Enclosing the natural occupation numbers of HAlN⁻

HAlN⁻ is linear, in the order H–Al–N along z. It has Al–H = 1.62 Å and Al–N = 1.69 Å. Ĥ is the Coulomb Hamiltonian of 10 electrons (12 more are frozen) in 9 orbitals: 5σ² 6σ² 7σ² 2π⁴ of Hartree–Fock (RHF) in aug-cc-pVDZ, and the span of their 4 most occupied MP2 natural virtuals. Its rounded integrals define a finite-basis problem, not the continuum one. Energies are in mEh, with totals counted from E(RHF) = −296.814 Eh. The Fock levels are 5σ −698 (82% on N), 6σ −340 (58% on H), 7σ −152 (73% on N), 2π −77 (72% on N), 3π 427, 8σ 485 (52% on Al) and 9σ 918. Percentages are uncertified weights of orbitals on atoms and, below, of vectors in excitations i → a of the RHF determinant (only the largest are listed).

ψ is the lowest of 1436 ¹A₁ states (in C₂v), and n₁ ≥ … ≥ n₉ are the eigenvalues of its spin-summed one-electron density matrix. Given sharp floors L under its energy and β under the next level, bound them from the energies E and occupations of trial states φ: configuration interaction truncated by excitation rank. Bounds are rounded outwards. Widths are taken from the printed bounds; other table entries, intermediate steps and diagnostics use unrounded values.

As an exception, sums of occupations come from their rounded bounds. The margin (±) from Weyl's inequality is rounded up.

The second ¹A₁ level (93% 2π → 3π), rounded down, is β = 91. A verified Cholesky factorization of Ĥ − β plus a rank-one term proves that only ψ lies below it (this step needs the whole matrix, and is not timed below). A converged Temple bound gives L ≈ −159.7741. By Eckart, the angle between φ and ψ has sin²θ ≤ (E − L)/(β − L). Half of any orbital's occupation is a probability, sin²α, and no measurement separates two states by more than their angle, so α moves by at most θ. By min–max this holds for each n_k.

CISDTQ lies 1.3961 above L, so θ ≤ arcsin √(1.3961/250.774) ≈ 0.07469. Its n₆ = 0.0892 has α = 0.2128, so ψ's lies between 2 sin²(0.2128 − θ) and 2 sin²(0.2128 + θ), in [0.037, 0.161]. Its n₅ = 1.9117 has α = 1.3592, so ψ's lies between 2 sin²(1.3592 − θ) and 2 sin²(1.3592 + θ), in [1.840, 1.963]. Weyl's inequality with the trace distance gives only n₆ = 0.0892 ± 0.150, which does not even prove it positive. The last column divides by the uncertified true n₆ = 0.0925.
φ | dimension | ms to find φ | E − L | θ ≤ | true θ (uncertified) | n₅ of φ | of ψ | n₆ of φ | of ψ | width/n₆
RHF | 1 | <0.1 | 160 | 0.925 | 0.36 | 2 | [0.725, 2] | 0 | [0, 1.275] | 14
CISD | 78 | 1 | 19.8 | 0.286 | 0.11 | 1.9387 | [1.604, 2] | 0.0620 | [0, 0.398] | 4.3
CISDT | 298 | 8 | 18.9 | 0.278 | 0.11 | 1.9383 | [1.614, 2] | 0.0627 | [0, 0.388] | 4.2
CISDTQ | 751 | 97 | 1.40 | 0.0747 | 0.023 | 1.9117 | [1.840, 1.963] | 0.0892 | [0.037, 0.161] | 1.3
CISDTQ5 | 1163 | 290 | 1.01 | 0.0636 | 0.020 | 1.9112 | [1.851, 1.957] | 0.0898 | [0.044, 0.150] | 1.1
CISDTQ56 | 1380 | 740 | 0.0396 | 0.0126 | 0.0032 | 1.9086 | [1.897, 1.919] | 0.0924 | [0.082, 0.104] | 0.24

With CISDTQ56's θ ≤ 0.0126:
occupation | φ's natural orbital | in φ | α | in ψ
n₁ | 95% 6σ | 1.9981 | 1.5402 | [1.9962, 1.9994]
n₂ | 92% 5σ | 1.9814 | 1.4741 | [1.9762, 1.9859]
n₃ | 93% 7σ | 1.9342 | 1.3883 | [1.924, 1.943]
n₄, n₅ | 100% 2π | 1.9086 | 1.3553 | [1.897, 1.919]
n₆, n₇ | 100% 3π | 0.0924 | 0.2166 | [0.082, 0.104]
n₈ | 99% 8σ | 0.0678 | 0.1852 | [0.059, 0.078]
n₉ | 99% 9σ | 0.0166 | 0.0912 | [0.0123, 0.0215]

The weak occupations, from n₆ on, add up to [0.235, 0.308], while 10 less the others gives [0.233, 0.310]. Between 0.02 and 1.98, a common rule for choosing active orbitals, lie n₃ to n₈, and n₂ and n₉ remain undecided. Lowering L by 0.1 would widen n₆ to [0.073, 0.114], by 1 to [0.046, 0.154] and by 10 to [0.0007, 0.3238].

Varying Al–N, with new orbitals, CISDTQ56 gives:
Al–N | E − L | β − L | θ ≤ | n₅ of φ | of ψ | n₆ of φ | of ψ
1.50 Å | 0.0317 | 295 | 0.0104 | 1.9261 (2π) | [1.918, 1.934] | 0.0743 (3π) | [0.066, 0.083]
1.69 Å | 0.0396 | 251 | 0.0126 | 1.9086 (2π) | [1.897, 1.919] | 0.0924 (3π) | [0.082, 0.104]
2.00 Å | 0.0552 | 216 | 0.0160 | 1.8819 (2π) | [1.866, 1.897] | 0.1193 (3π) | [0.104, 0.135]
2.30 Å | 0.0250 | 184 | 0.0117 | 1.8730 (7σ) | [1.861, 1.885] | 0.1350 (8σ) | [0.123, 0.147]
2.70 Å | 0.00770 | 110 | 0.00836 | 1.9168 (2π) | [1.909, 1.924] | 0.0923 (8σ) | [0.085, 0.100]